Cutting a C₂₂H₁₆ hydrocarbon with four hexagons into fragments: lower bounds in the Hubbard model

The molecule is C₂₂H₁₆, with the SMILES C=Cc1ccc2cc(C=C)c3ccc4ccccc4c3c2c1. Its 22 carbons, numbered in that order, have one π orbital each, and the 25 bonds are 1–2–…–10, 11–12–…–22, 3–22, 6–21, 8–11, 11–20 and 14–19. The Hamiltonian is H = −Σ tᵢⱼhᵢⱼ + U Σ nᵢ↑nᵢ↓, where hᵢⱼ = Σσ (c†ᵢσ cⱼσ + h.c.) hops along a bond. The hopping tᵢⱼ is 1.1 on 1–2 and 9–10, 0.9 on 2–3 and 8–9, and 1 on the other bonds, with U = 4.

We bound E₀, the lowest energy of this finite lattice model with 22 π electrons, using interacting pieces of at most six atoms.

Bounds are rounded outwards (lower ones down, upper ones up), unless marked “about”. Gaps and percentages come from the printed numbers.

From above, the best determinant found, which breaks spin symmetry with |n↑ − n↓| up to 0.84, gives −11.557 and a matrix-product state of bond dimension 300 gives E₀ ≤ −14.277, with a hopping energy of −24.4. For a lower bound, put xᵢ = nᵢ − 1 and qᵢ = xᵢ²/2. Since Σxᵢ = 0, the on-site terms equal 4Σqᵢ. If H is cut into pieces, E₀ is at least the sum of their lowest eigenvalues, each taken over all electron numbers N and spins S (Anderson's bound).

Start with the bonds. Each term is shared equally among those of the 25 pieces that contain it. Like pieces share a row.

piece | how many | N, S | energy ≥
−1.1h₁₂ + 4q₁ + 2q₂ | 2 | 2, 0 | −1.16271
−0.9h₂₃ + 2q₂ + (4/3)q₃ | 2 | 2, 0 | −1.15022
−h₃₄ + (4/3)q₃ + 2q₄ | 10 | 2, 0 | −1.33334
−h₄₅ + 2(q₄ + q₅) | 5 | 2, 0 | −1.23607
−h₆,₂₁ + (4/3)(q₆ + q₂₁) | 6 | 2, 0 | −1.44152

So E₀ ≥ −2×1.16271 − 2×1.15022 − 10×1.33334 − 5×1.23607 − 6×1.44152 = −32.78873. The pieces' ground states disagree: ⟨q₂⟩ is 0.109 in {1, 2} but 0.145 in {2, 3} (the trial state has 0.100). Moving a little of a term to the piece where it contributes the higher energy raises the sum.

The next table tunes the shares, then adds a free-electron piece that spans the whole graph (its minimum is −Σ|one-electron levels|), and then lets overlapping pieces trade terms Sᵢ·Sⱼ, xᵢxⱼ and longer hops that cancel in the sum. A piece that lies inside a larger one is dropped. A linking piece is a bond that those rings miss, with its neighbours if that makes at most six.

pieces | how many | atoms in each | equal | tuned | free piece | trades | gap/hopping energy | seconds
bonds | 25 | 2 | −32.79 | −32.63 | −24.55 | −24.55 | 42% | 4.1
stars (an atom and its neighbours) | 20 | 3–4 | −19.67 | −17.06 | −17.06 | −17.01 | 11% | 7.7
connected triples | 36 | 3 | −22.00 | −19.67 | −19.19 | −19.14 | 20% | 14
hexagons with linking pieces | 6 | 5–6 | −18.23 | −17.70 | −17.37 | −17.18 | 12% | 12
connected sets of four | 61 | 4 | −21.67 | −16.81 | −16.81 | −16.29 | 8.3% | 88
bonds with all their neighbours | 23 | 4–6 | −19.39 | −16.34 | −16.34 | −15.75 | 6.0% | 76

For the bonds with all their neighbours, the three steps remove 60%, 0% and 12% of the equal shares' gap. The stars end above the hexagons with linking pieces, although the latter have up to six atoms. Without the free piece, the tuned bonds do worse than simply dropping U, which gives about −30.27.

Here is a whole certificate on the hexagons with linking pieces, with the shares from the column “free piece” rounded. A piece's slack is its mean in the trial state less its bound.

piece | copies | N, S | energy ≥ | slack
−1.1h₁₂ − 0.9h₂₃ − 0.4h₃₄ − 0.3h₃,₂₂ + 4(q₁ + q₂) + 2.6q₃ + 0.4q₄ − 0.1q₂₂ | 1 | 4, 0 or 6, 0 | −1.793 | 0.130
−0.6h₃₄ − 0.7h₃,₂₂ − h₄₅ − 0.9h₅₆ − 0.4h₆,₂₁ − 0.8h₂₁,₂₂ + 1.4q₃ + 3.6q₄ + 4q₅ + 1.9q₆ + 2.2q₂₁ + 4.1q₂₂ | 1 | 6, 0 | −2.807 | 0.424
−0.9h₆₇ − 0.4(h₆,₂₁ + h₂₀,₂₁) − 0.6h₇₈ − 0.2(h₈,₁₁ + h₁₁,₂₀) + 2.1q₆ + 4.1q₇ + 0.7(q₈ + q₁₁) + 1.7q₂₀ + 1.8q₂₁ | 1 | 6, 0 | −1.693 | 0.562
−0.4h₇₈ − 0.9h₈₉ − 0.6h₈,₁₁ − 1.1h₉,₁₀ − 0.1q₇ + 3.3q₈ + 4(q₉ + q₁₀) + q₁₁ | 1 | 4, 0 or 6, 0 | −1.964 | 0.225
−0.8h₁₁,₁₂ − 0.5h₁₁,₂₀ − h₁₂,₁₃ − 0.9h₁₃,₁₄ − 0.4(h₁₄,₁₉ + h₁₉,₂₀) + 2.3(q₁₁ + q₂₀) + 4(q₁₂ + q₁₃) + 2.1q₁₄ + 1.6q₁₉ | 1 | 6, 0 | −2.444 | 0.601
−0.9h₁₄,₁₅ − 0.4h₁₄,₁₉ − (h₁₅,₁₆ + h₁₆,₁₇ + h₁₇,₁₈) − 0.8h₁₈,₁₉ + 1.9q₁₄ + 4(q₁₅ + q₁₆ + q₁₇ + q₁₈) + 2.4q₁₉ | 1 | 6, 0 | −3.183 | 0.359
−0.1(h₅₆ + h₆₇ + h₁₃,₁₄ + h₁₄,₁₅) − 0.2(h₆,₂₁ + h₈,₁₁ + h₁₁,₁₂ + h₁₄,₁₉ + h₁₈,₁₉ + h₂₁,₂₂) − 0.3h₁₁,₂₀ − 0.6(h₁₉,₂₀ + h₂₀,₂₁) | 1 | free | −3.517 | 0.823

So E₀ ≥ −1.793 − 2.807 − 1.693 − 1.964 − 2.444 − 3.183 − 3.517 = −17.401. The slacks add up to 3.124, which is this certificate's gap, and 26% of that lies in the free piece. The best entry in the table of all the cuts gives −15.75 ≤ E₀ ≤ −14.277.